Sums of squares for a spin-½ chain with XX, XZ and X terms

Each site n ∈ ℤ has a spin ½, with Pauli matrices Xₙ, Yₙ, Zₙ, and

H = Σₙ [−XₙXₙ₊₁ − 2 XₙZₙ₊₁ − Xₙ].

Bound the ground-state energy per site, e, by writing H as a constant plus squares.

Bounds are rounded outwards (lower ones down, upper ones up), but values after ≈ are rounded to the nearest. Gaps come from the printed numbers.

Term by term, e ≥ −4. Anticommuting terms do better, with a term shared among its translates where that helps: (−X₁Z₂ − X₂X₃ − X₂Z₃)² = 3, which leaves −X₁, so e ≥ −1 − √3 ≥ −2.733.

A square A†A has a nonnegative mean, and a Pauli string's lies in [−1, 1]. Write ≃ for equality once summed over translates.
A = 12 − 6X₂ − 2Z₂ + 2iY₃ − 4X₁Z₂ − 3X₂X₃ − 4X₂Z₃ has A†A = 229 + 16X₁ − 144X₂ − 48Z₂ + 36X₃ + 48Z₃ − 96X₁Z₂ − 88X₂X₃ − 84X₂Z₃ ≃ 229 − 92X₁ − 88X₁X₂ − 180X₁Z₂.
The summand of H is then ≃ (1/92) A†A − 229/92 − (1/23) X₁X₂ − (1/23) X₁Z₂, so e ≥ −229/92 − 1/23 − 1/23 = −237/92 ≈ −2.5761.

A better choice:
B = 1 − 2X₁ − X₂ − 2iY₃ + 2Z₃ + 2X₁X₂ − X₂X₃ has B†B = 19 − 8X₁ − 10X₂ − 6X₃ + 4Z₃ + 8X₁X₂ − 2X₂X₃ − 8X₂Z₃ − 4X₁X₃ − 8X₁Z₃ + 4X₁X₂X₃ + 8X₁X₂Z₃ ≃ 19 − 24X₁ + 4Z₁ + 6X₁X₂ − 8X₁Z₂ − 4X₁X₃ − 8X₁Z₃ + 4X₁X₂X₃ + 8X₁X₂Z₃.
C = 11 + X₁ − 6X₂ − 2Z₂ + 2iY₃ − X₁X₂ − 4X₁Z₂ − 2X₂X₃ − 4X₂Z₃ has C†C = 203 + 50X₁ − 134X₂ − 52Z₂ + 24X₃ + 48Z₃ − 34X₁X₂ − 92X₁Z₂ − 60X₂X₃ − 80X₂Z₃ + 4X₁X₃ + 8X₁Z₃ − 4X₁X₂X₃ − 8X₁X₂Z₃ ≃ 203 − 60X₁ − 4Z₁ − 94X₁X₂ − 172X₁Z₂ + 4X₁X₃ + 8X₁Z₃ − 4X₁X₂X₃ − 8X₁X₂Z₃.
The summand of H is then ≃ (1/90) B†B + (1/90) C†C − 37/15 − (1/15) X₁ − (1/45) X₁X₂, so e ≥ −37/15 − 1/15 − 1/45 = −23/9 ≈ −2.5556.

A better choice:
D = 8 − 7X₂ + 6Z₃ − 3X₁Z₂ − 5X₂Z₃ − 2X₁Z₂Z₃ has D†D = 187 − 172X₂ + 178Z₃ − 72X₁Z₂ − 164X₂Z₃ − 68X₁Z₂Z₃ ≃ 187 − 172X₁ + 178Z₁ − 236X₁Z₂ − 68X₁Z₂Z₃.
E = 11 − 11X₂ + 2X₁X₂ − 6X₁Z₂ + X₁Z₂Z₃ has E†E = 283 − 44X₁ − 242X₂ − 12Z₃ + 44X₁X₂ − 132X₁Z₂ + 22X₁Z₂Z₃ ≃ 283 − 286X₁ − 12Z₁ + 44X₁X₂ − 132X₁Z₂ + 22X₁Z₂Z₃.
F = 12 − 3Z₂ − 3X₁Z₂ − 9X₂X₃ − 6X₂Z₃ + X₂Z₃Z₄ has F†F = 280 + 18X₁ − 72Z₂ − 12Z₄ − 72X₁Z₂ − 216X₂X₃ − 144X₂Z₃ + 24X₂Z₃Z₄ ≃ 280 + 18X₁ − 84Z₁ − 216X₁X₂ − 216X₁Z₂ + 24X₁Z₂Z₃.
The summand of H is then ≃ 0.00255 D†D + 0.00228 E†E + 0.00508 F†F − 2.54449 − 0.00076 X₁ + 0.00018 Z₁ − 0.00304 X₁X₂ + 0.00004 X₁Z₂ + 0.00132 X₁Z₂Z₃, so e ≥ −2.54983, after subtracting the sizes of the leftover strings.

Matrix-product states of bond dimension χ give e ≤ −2.530698 (χ = 2) and −2.530741 (χ = 4 to 32). From its unrounded means, the best has ⟨D†D⟩ = 1.78, ⟨E†E⟩ = 3.2 and ⟨F†F⟩ = 0.92. With their weights these contribute 0.0045 + 0.0073 + 0.0047 = 0.0165 to its excess of about 0.0191 over −2.54983, and the leftover strings the rest. The best product state found has −2.494638, which puts the correlation energy at about 0.036103. Gaps to −2.530741 below are fractions of that.

A semidefinite program finds the best squares built from all strings, of limited length, in a window of sites, with leftover terms of H bounded by their size:

most factors | most sites spanned | window | strings | e ≥ | gap | time
1 | 1 | 4 | 13 | −2.621 | 250% | 0.02 s
1 | 1 | 12 | 37 | −2.609 | 217% | 0.03 s
2 | 2 | 4 | 40 | −2.53141 | 1.9% | 0.03 s
2 | 2 | 10 | 112 | −2.530809 | 0.19% | 0.4 s
2 | 3 | 6 | 100 | −2.530761 | 0.055% | 0.3 s
3 | 3 | 4 | 112 | −2.53141 | 1.9% | 0.2 s
3 | 3 | 6 | 208 | −2.530752 | 0.030% | 3 s
2 | 3 | 10 | 184 | −2.530752 | 0.030% | 3 s

So −2.530752 ≤ e ≤ −2.530741. The lower bound comes from the row (2, 3, 10), by a separate certificate that is not printed. The row (2, 3, 6) falls from −2.530761 to −2.530781 when the squares may not use Yₙ anywhere, −2.530781 without Zₙ and −2.530780 without Xₙ. Dropping XₙYₙ₊₁, XₙZₙ₊₁, YₙZₙ₊₁, the identity or XₙXₙ₊₁ alone costs at most 0.000009. Other strings, which it uses no more than these, were not tested.

uncertified mean | best row's optimum | trial state
XₙXₙ₊₁ | 0.764 | 0.764
XₙZₙ₊₁ | 0.443 | 0.443
Xₙ | 0.881 | 0.881
Zₙ | 0.440 | 0.440
XₙZₙ₊₁Zₙ₊₂ | 0.110 | 0.110